Is the CCSD density matrix that of any state? 3-borylcyclopropene (C₃H₅B) with C1–C2 at 1.5 Å, (6e, 7o)

The model geometry is Cs, with these bond lengths in Å: C1–C2 1.28; C1–C3, C2–C3 1.54; B–C3 1.53; C1–H1, C2–H2 1.06; C3–H3 1.09; B–H4 1.17; B–H5 1.17. Angles: C1–C3–B 121°, H3–C3–B 119°, H4–B–C3 120°, H5–B–C3 120°, H1–C1–C3 141°. Dihedrals: H1–C1–C3–B 75°, C1–C3–B–H4 about −151°, H5–B–C3–C1 about 29°, H3–C3–B–H4 0°. From there C1–C2 is set to 1.5 Å, with the other exactly given coordinates fixed. H is the Coulomb Hamiltonian of 6 electrons in the 7 natural orbitals of a ¹A′ CASSCF/6-31G solution, with 11 inner orbitals (8 a′, 3 a″) kept full. This finite model is defined by its integrals in double precision, and its lower bounds say nothing about the continuum.

Orbitals (Cs labels; main atomic weights):
1 (a′): σ(B–H5); H5 1s 50%, B 2p 35%
2 (a′): σ(C1–C2); C1/C2 2p 81%, C1/C2 2s 17%
3 (a′): mixed; C1/C2 2p 97%
4 (a″): mixed; C1/C2 2p 100%
5 (a″): σ*(C1–C2); C1/C2 2p 62%, C1/C2 2s 33%
6 (a′): σ*(B–H5); H5 1s 48%, B 2p 27%
7 (a″): B 2p

The determinant Φ with occupations |2220000⟩ lies at −140.9489 hartree. E is H's lowest singlet eigenvalue, in millihartree (mEh) from there, and −E will be called the correlation energy. Which positivity conditions do the CCSD moments break, and does that take the CCSD energy below E?

Energy bounds are rounded outwards (lower ones down, upper ones up), and the Hartree–Fock, MP2, CCSD and CCSD(T) energies towards E. The bounds' gaps, and the percentages that follow, come from the printed numbers.

⟨H⟩ is linear in the one- and two-electron density matrices (the moments), so its minimum under conditions that every state obeys is a lower bound, here certified in interval arithmetic. The minimizing moments are called the optimum. With annihilators a, occupations n = a†a and their total N, ⟨B†B⟩ ≥ 0 for any linear combination B of monomials aa (D), a†a† (Q) or a†a (G). For aaa (T1) or a†aa (T2), the three-electron terms cancel in ⟨B†B + BB†⟩ ≥ 0. The moments are spin-invariant, and obey the sum rules ⟨X(N − 6)⟩ = ⟨XS_z⟩ = 0 for X = 1 or a†a.

Full CI (254 ¹A′ functions) gives a state Ψ with the leading weights |2220000⟩ 0.896, |2202000⟩ 0.064, |2111100⟩ 0.019, |2020200⟩ 0.0094, |0220020⟩ 0.0065, |2002200⟩ 0.0021. Ψ proves E ≤ −101.311 and is numerically exact, so a lower bound's gap to that is its own slack. MP2, CCSD (iterated from the CISD amplitudes) and CCSD(T) are floating-point values for the same H, on the restricted Hartree–Fock solution that Φ relaxes to. Its HOMO–LUMO gap is 0.47 hartree. In mEh from Φ, it lies at −0.001, MP2 at −75.827, CCSD at −100.498 and CCSD(T) at −100.503.

The CCSD moments are symmetrized matrix elements between its left (Λ) and right states. They obey the sum rules and give its energy, but since the two states differ, squares need not be positive. Like the optima, they are uncertified. In this selection, n with no arrow counts both spins, and S is an orbital's spin.
rounded mean of | Ψ | CCSD | DQG+T1+T2 | DQG
n₁ | 1.984 | 1.984 | 1.984 | 1.983
n₂ | 1.957 | 1.959 | 1.956 | 1.952
n₃ | 1.846 | 1.849 | 1.847 | 1.834
n₄ | 0.153 | 0.151 | 0.153 | 0.166
n₅ | 0.043 | 0.041 | 0.044 | 0.047
n₆ | 0.014 | 0.014 | 0.014 | 0.015
n₇ | 0.002 | 0.002 | 0.002 | 0.003
a†₄↑a†₄↓a₃↓a₃↑ | −0.247 | −0.245 | −0.246 | −0.258
a†₅↑a†₅↓a₂↓a₂↑ | −0.104 | −0.103 | −0.106 | −0.115
a†₆↑a†₆↓a₁↓a₁↑ | −0.084 | −0.084 | −0.084 | −0.085
S₂·S₃ | −0.010 | −0.011 | −0.011 | −0.011
S₂·S₅ | −0.009 | −0.008 | −0.009 | −0.010

An eigenvalue is the least value of a condition's mean square over B with coefficients of norm 1. For the CCSD moments:
condition | eigenvalue | its operator B
D | −0.00035 | 0.76 a₅↓a₅↑ − 0.63 a₄↓a₄↑ − 0.15 a₃↓a₃↑ + …
Q | −0.00035 | 0.83 a†₂↑a†₂↓ − 0.54 a†₃↑a†₃↓ − 0.13 a†₄↑a†₄↓ + …
G | −0.00033 | 0.88 a†₂↑a₅↓ + 0.46 a†₃↑a₄↓ + …
T1 | −0.00003 | 0.65 a₅↑a₃↓a₃↑ − 0.47 a₄↑a₃↓a₂↑ − 0.42 a₅↑a₂↓a₂↑ + 0.33 a₄↓a₃↑a₂↑ + 0.14 a₄↑a₃↑a₂↓ + …
T2 | −0.00082 | 0.50 n₄↓a₃↑ + 0.44 n₄↑a₃↑ − 0.34 a†₃↓a₄↓a₄↑ − 0.33 a†₅↑a₄↑a₂↑ + 0.27 n₅↑a₃↑ + …

CCSD violates D, for example on orbitals 2 [σ(C1–C2)], 4 [mixed] and 5 [σ*(C1–C2)]. Take B₁ = a₂↓a₂↑, B₂ = a₄↓a₄↑ and B₃ = a₅↓a₅↑.
rounded mean of | Ψ | CCSD
B₁†B₁ = n₂↑n₂↓ | 0.96908 | 0.96996
B₂†B₂ = n₄↑n₄↓ | 0.06716 | 0.06582
B₃†B₃ = n₅↑n₅↓ | 0.01205 | 0.01104
B₁†B₂ = a†₂↑a†₂↓a₄↓a₄↑ | −0.01508 | −0.01445
B₁†B₃ = a†₂↑a†₂↓a₅↓a₅↑ | −0.10432 | −0.10268
B₂†B₃ = a†₄↑a†₄↓a₅↓a₅↑ | 0.00682 | 0.00691
For B = B₁ − B₂ + 9B₃, the last column gives ⟨B†B⟩ = 0.96996 + 0.06582 + 81×0.01104 + 2×0.01445 − 18×0.10268 − 18×0.00691 = −0.01370, against 0.04193 in Ψ.

CCSD violates Q, for example on orbitals 2 [σ(C1–C2)], 3 [mixed] and 5 [σ*(C1–C2)]. Take B₁ = a†₅↑a†₅↓, B₂ = a†₃↑a†₃↓ and B₃ = a†₂↑a†₂↓.
rounded mean of | Ψ | CCSD
B₁†B₁ = (1−n₅↑)(1−n₅↓) = 1 − n₅↑ − n₅↓ + n₅↑n₅↓ | 0.96888 | 0.96976
B₂†B₂ = (1−n₃↑)(1−n₃↓) = 1 − n₃↑ − n₃↓ + n₃↑n₃↓ | 0.06740 | 0.06606
B₃†B₃ = (1−n₂↑)(1−n₂↓) = 1 − n₂↑ − n₂↓ + n₂↑n₂↓ | 0.01182 | 0.01081
B₁†B₂ = a₅↓a₅↑a†₃↑a†₃↓ = a†₃↑a†₃↓a₅↓a₅↑ | −0.02076 | −0.02025
B₁†B₃ = a₅↓a₅↑a†₂↑a†₂↓ = a†₂↑a†₂↓a₅↓a₅↑ | −0.10432 | −0.10268
B₂†B₃ = a₃↓a₃↑a†₂↑a†₂↓ = a†₂↑a†₂↓a₃↓a₃↑ | 0.00583 | 0.00595
For B = 2B₁ − B₂ + 18B₃, the last column gives ⟨B†B⟩ = 4×0.96976 + 0.06606 + 324×0.01081 + 4×0.02025 − 72×0.10268 − 36×0.00595 = −0.07862, against 0.13472 in Ψ.

CCSD violates G, for example on orbitals 2 [σ(C1–C2)], 3, 4 [mixed] and 5 [σ*(C1–C2)]. Take B₁ = a†₅↑a₂↓, B₂ = a†₃↑a₄↓ and B₃ = a†₂↑a₅↓.
rounded mean of | Ψ | CCSD
B₁†B₁ = n₂↓(1−n₅↑) = n₂↓ − n₂↓n₅↑ | 0.97048 | 0.97155
B₂†B₂ = (1−n₃↑)n₄↓ = n₄↓ − n₃↑n₄↓ | 0.06878 | 0.06763
B₃†B₃ = (1−n₂↑)n₅↓ = n₅↓ − n₂↑n₅↓ | 0.01343 | 0.01262
B₁†B₂ = a†₂↓a₅↑a†₃↑a₄↓ = −a†₂↓a†₃↑a₅↑a₄↓ | −0.04266 | −0.04368
B₁†B₃ = a†₂↓a₅↑a†₂↑a₅↓ = −a†₂↑a†₂↓a₅↓a₅↑ | 0.10432 | 0.10268
B₂†B₃ = a†₄↓a₃↑a†₂↑a₅↓ = −a†₂↑a†₄↓a₅↓a₃↑ | −0.01507 | −0.01616
For B = B₁ − 2B₂ − 10B₃, the last column gives ⟨B†B⟩ = 0.97155 + 4×0.06763 + 100×0.01262 + 4×0.04368 − 20×0.10268 − 40×0.01616 = −0.02121, against 0.07004 in Ψ.

The lower bounds L are:
conditions | L | gap over −E | seconds
DQ | −330.283 | 226% | 0.2
DQG | −105.075 | 3.7% | 0.3
DQG+T1 | −102.574 | 1.2% | 0.7
DQG+T1+T2 | −101.580 | 0.27% | 3.5
Each comes with an identity ⟨H⟩ − L = a sum of squares, which holds for any moments that obey the sum rules. Split by condition, the certificates found give, in mEh:
certificate | moments | D | Q | G | T1 | T2 | rounding | ⟨H⟩ − L
DQ | Ψ | 155.587 | 73.384 | – | – | – | 0.001 | 228.972
DQ | CCSD | 156.251 | 73.534 | – | – | – | 0.000 | 229.785
DQG | Ψ | 0.496 | 0.063 | 3.204 | – | – | 0.001 | 3.764
DQG | CCSD | 0.490 | 0.041 | 4.046 | – | – | 0.000 | 4.577
DQG+T1 | Ψ | 0.371 | 0.079 | 0.667 | 0.145 | – | 0.001 | 1.263
DQG+T1 | CCSD | −0.171 | −0.042 | 2.154 | 0.136 | – | −0.001 | 2.076
DQG+T1+T2 | Ψ | 0.000 | 0.000 | 0.168 | 0.000 | 0.100 | 0.001 | 0.269
DQG+T1+T2 | CCSD | 0.000 | 0.000 | 0.593 | 0.000 | 0.489 | 0.000 | 1.082

CCSD is at least 0.813 mEh above E (about 0.80% of −E), although no state has its moments. CCSD(T) is at least 0.808 mEh above E (about 0.80% of −E). MP2 is at least 25.484 mEh above E (about 25% of −E).